The saturation field of the spin-(1, ½, ½, 1) Heisenberg orthogonal-dimer chain

Each cell n ∈ ℤ has spins aₙ, bₙ, cₙ and dₙ of lengths 1, ½, ½ and 1 (ħ = 1), and

H = H₀ − h Sᶻ_total, with H₀ = Σₙ [aₙ·bₙ + aₙ·cₙ + bₙ·dₙ + cₙ·dₙ + 0.25 (bₙ·cₙ + dₙ·aₙ₊₁)].

Bracket h_sat, the least h at which the polarized state is a ground state.

Upper bounds are rounded up.

The polarized state has ⟨H₀⟩ = 4 × 1/2 + 0.25 × 1/4 + 0.25 × 1 = 2.3125 per cell. A magnon (one spin lowered by a step) of momentum k costs an eigenvalue of h + T, where the Hermitian matrix T has

T_aa = −1.25, T_bb = −2.125, T_cc = −2.125, T_dd = −1.25, T_ab = 0.5√2, T_ac = 0.5√2, T_ad = 0.25 e^(−ik), T_bc = 0.125, T_bd = 0.5√2, T_cd = 0.5√2.

With u = cos k, det(h + T) = (h − 2.25)(h³ − 4.5h² + 4.5h + 0.5u − 0.5). This is h(h − 3)(h − 1.5)(h − 2.25) at k = 0 and (h − 1)(h − 2.25)(h² − 3.5h + 1) at k = π. Over all k, the largest root in h occurs at k = π. Below it a magnon lowers the energy, so h_sat ≥ h₁ = (7 + √33)/4 ≈ 3.18614.

For each spin let ν = s − Sᶻ and β = S⁺/√(2s). Then, summing the quadratic form over sites, H = const + β†(h + T)β + V, with

V = Σₙ [ν(aₙ)ν(bₙ) + ν(aₙ)ν(cₙ) + ν(bₙ)ν(dₙ) + ν(cₙ)ν(dₙ) + 0.25 [ν(bₙ)ν(cₙ) + ν(dₙ)ν(aₙ₊₁)] + (h − 1.25) ν(aₙ)(ν(aₙ) − 1)/2 + (h − 1.25) ν(dₙ)(ν(dₙ) − 1)/2].

Every part is nonnegative at h₁, so h_sat = h₁ exactly.

For comparison, H is the sum of the translates of

K = a₁·b₁ + a₁·c₁ + b₁·d₁ + c₁·d₁ + (1/4) (b₁·c₁ + d₁·a₂) − h[(1/2) (aᶻ₁ + aᶻ₂) + bᶻ₁ + cᶻ₁ + dᶻ₁],

whose polarized state lies below all its states with 1, 2, 3 and 4 magnons beyond h ≈ 3.643, 2.966, 2.382 and 1.992 respectively (no larger number needs more than the highest of these), so h_sat ≤ 3.643. Adding to K the best terms that cancel between translates gives 3.18615.

With coupling g on bₙ·cₙ + dₙ·aₙ₊₁, the cluster a₁…c₂ confirms each h₁ as h_sat to 0.00001:

g | h₁ | reached at
−0.25 | 3 | k = 0
0.125 | (13 + √137)/8 ≈ 3.0881 | k = π
0.375 | (15 + √129)/8 ≈ 3.2947 | k = π
0.5 | 2 + √2 ≈ 3.4142 | k = π
0.75 | (9 + √33)/4 ≈ 3.6861 | k = π
1 | 4 | k = π